Two qubits with antisymmetric exchange, and two modes with bond and transverse coupling

With Pauli matrices X, Y, Z and untruncated oscillators a and b, in units of a's quantum,
H = 0.5(Z₁ + Z₂) + 0.5(X₁Z₂ − Z₁X₂) + a†a + 0.5b†b + 0.15(X₁Z₂ − Z₁X₂)(a + a†) + (0.6X₁ + 0.3X₂)(b + b†).
Bound the ground energy E from below, by sums of squares and by constraints on the ground state's moments.

Bounds are rounded outwards (lower ones down, upper ones up). Gaps and percentages come from the printed numbers, unless stated otherwise.

H is real. A Ritz state with up to 20 quanta gives E ≤ −2.10359398, which is S ≈ 0.689 below the uncoupled level at −1.4142. Dropping the squares A†A with A = 0.15(X₁Z₂ − Z₁X₂) + a and 0.5A†A with A = 1.2X₁ + 0.6X₂ + b leaves −0.945 + 0.5(Z₁ + Z₂) − 0.72X₁X₂ + 0.5(X₁Z₂ − Z₁X₂) + 0.045Y₁Y₂, so E ≥ −2.5651, a gap of 0.67 S.

Any other squares A†A may be dropped too, if what remains acts on the qubits alone. Letting A combine a, a†, b, b† and qubit operators of the same symmetry gives −2.1545, closing 89% of that gap. Further terms in A, the best pair first, with the runners-up in brackets:
X₂b and X₂b†: −2.1270, 95% closed (in their place, the pair with Z₁X₂b would reach about −2.1291 and that with X₁X₂b −2.1312).
Z₁X₂b and Z₁X₂b†: −2.1123, 98% closed (in their place, the pair with Z₁b would reach about −2.1135 and that with iZ₁Y₂b −2.1171).
iY₁X₂b and iY₁X₂b†: −2.1085, 99% closed (in their place, the pair with X₁Z₂a would reach about −2.1095 and that with iX₁Y₂b −2.1096).
iX₁Y₂b and iX₁Y₂b†: −2.1067, 99% closed (in their place, the pair with iY₂b would reach about −2.1068 and that with Z₂b −2.1070).

Pruned and rounded, such a certificate is H = R + Σ Qᵢⱼvᵢ†vⱼ, with Q positive semidefinite and given by its lower triangle:
v = (X₁, iY₁, X₂, iY₂, X₁Z₂, iY₁X₂, Z₁X₂, a, b, b†),
Q = [0.756; −0.226, 0.096; 0.373, −0.108, 0.187; −0.288, 0.121, −0.138, 0.156; 0.037, −0.046, 0.013, −0.059, 0.072; 0.166, −0.069, 0.079, −0.089, 0.034, 0.053; 0.009, −0.011, 0.003, −0.015, −0.011, 0.008, 0.027; 0, 0, 0, 0, 0.15, 0, −0.15, 1; 0.463, −0.079, 0.238, −0.1, −0.056, 0.058, −0.014, 0, 0.42; 0.137, −0.079, 0.062, −0.1, 0.056, 0.058, 0.014, 0, 0, 0.08].
Expanding reproduces H's terms with oscillators, for example:
X₁b: 0.463 + 0.137 = 0.6
X₂b: 0.238 + 0.062 = 0.3
X₁Z₂a: 0.15
Z₁X₂a: −0.15
a†a: 1
b†b: 0.42 + 0.08 = 0.5
iY₁b: 0.079 − 0.079 = 0
iY₂b: 0.1 − 0.1 = 0
X₁Z₂b: −0.056 + 0.056 = 0
iY₁X₂b: −0.058 + 0.058 = 0
What remains is R = −1.427 − 0.016X₁ + 0.042Z₁ + 0.138X₂ + 0.15Z₂ − 0.606X₁X₂ + 0.5X₁Z₂ − 0.22Y₁Y₂ − 0.168Z₁X₂ − 0.122Z₁Z₂, whose lowest eigenvalue gives E ≥ −2.248. This short version closes 69% of the first gap.

Allowing every A that is linear in the oscillators is the same as minimizing ⟨H⟩ over moments of degree 2 with all ⟨A†A⟩ ≥ 0, and gives −2.10450. An eigenstate also has ⟨[H, O]⟩ = 0, which that optimum violates. Of the most violated cases, these four gain most, with shares from unrounded bounds:
[H, X₁b] = −0.6 − 0.3X₁X₂ − 0.5X₁b + iY₁b − iY₁X₂b − 0.3i(Y₁X₂ab + Y₁X₂a†b) has the mean 0.0045. Imposed alone, it closes 3.5% of what is left.
[H, X₁Z₂b] = −0.6Z₂ − 0.3iX₁Y₂ − 0.5X₁Z₂b + iY₁Z₂b − 0.6i(X₁Y₂b² + X₁Y₂b†b) has the mean 0.0049. Imposed alone, it closes 1.8% of what is left.
[H, Z₂b] = −0.3iY₂ − 0.6X₁Z₂ − 0.5Z₂b + iZ₁Y₂b − 0.6i(Y₂b² + Y₂b†b) + 0.3i(Z₁Y₂ab + Z₁Y₂a†b) has the mean 0.0049. Imposed alone, it closes 1.7% of what is left.
[H, Z₁Z₂b] = −0.6iY₁Z₂ − 0.3iZ₁Y₂ − i(Y₁b − Y₂b) − 0.5Z₁Z₂b − 0.3i(Y₁ab + Y₁a†b − Y₂ab − Y₂a†b) − 1.2i(Y₁Z₂b² + Y₁Z₂b†b) − 0.6i(Z₁Y₂b² + Z₁Y₂b†b) has the mean −0.0064. Imposed alone, it closes under 1% of what is left.
A ground state has ⟨O†[H, O]⟩ ≥ 0 as well, since O cannot lower its energy. The cases that limit the fourth moments are
O = a²: ⟨0.3(X₁Z₂a†²a − Z₁X₂a†²a) + 2a†²a²⟩ ≤ 0.
O = ab: ⟨0.6X₁a†b†a + 0.3X₂a†b†a + 0.15(X₁Z₂a†b†b − Z₁X₂a†b†b) + 1.5a†b†ab⟩ ≤ 0.
O = b²: ⟨1.2X₁b†²b + 0.6X₂b†²b + b†²b²⟩ ≤ 0.

In the table O runs over the products whose commutator fits the degree, and ⟨Oᵢ†[H, Oⱼ]⟩ is a positive matrix.
constraints | moments | lower bound | gap/S | time
degree 2: squares | 125 | −2.10450 | 0.0013 | 30 ms
and [H, O] | 125 | −2.103676 | 1.2e-4 | 40 ms
and O†[H, O] | 125 | −2.103676 | 1.2e-4 | 70 ms
degree 4: squares alone | 571 | −2.10450 | 0.0013 | 0.8 s
and O†[H, O] for O = a², ab, b² | 571 | −2.10404 | 6.5e-4 | 0.6 s
and [H, O] | 571 | −2.103637 | 6.2e-5 | 0.7 s
and O†[H, O] | 571 | −2.10359402 | 5.8e-8 | 3 s
Squares of degree 4 alone gain nothing, as their quartic terms cannot cancel. The solver's residuals are bounded with the ground state's ‖aᵏψ‖ ≤ 0.3ᵏ and ‖bᵏψ‖ ≤ 1.8ᵏ, which follow from taking those powers for O. Maximizing ⟨H⟩ under the last row's constraints gives E ≤ −2.10283 with no trial state.

With ⟨H⟩ held below the Ritz bound, the sixth row encloses these moments of the equal mixture of ground states:
moment | first row's optimum (uncertified) | proved
⟨Z₁⟩ | −0.084 | [−0.079, −0.077]
⟨Z₂⟩ | −0.765 | [−0.773, −0.771]
⟨X₁Z₂⟩ | −0.772 | [−0.7784, −0.7773]
⟨Z₁X₂⟩ | 0.114 | [0.107, 0.109]
⟨X₁b⟩ | −1.479 | [−1.485, −1.481]
⟨X₂b⟩ | −0.950 | [−0.950, −0.947]
⟨X₁Z₂a⟩ | −0.124 | [−0.1247, −0.1245]
⟨Z₁X₂a⟩ | 0.051 | [0.0498, 0.0501]
⟨a²⟩ | 0.026 | [0.0261, 0.0262]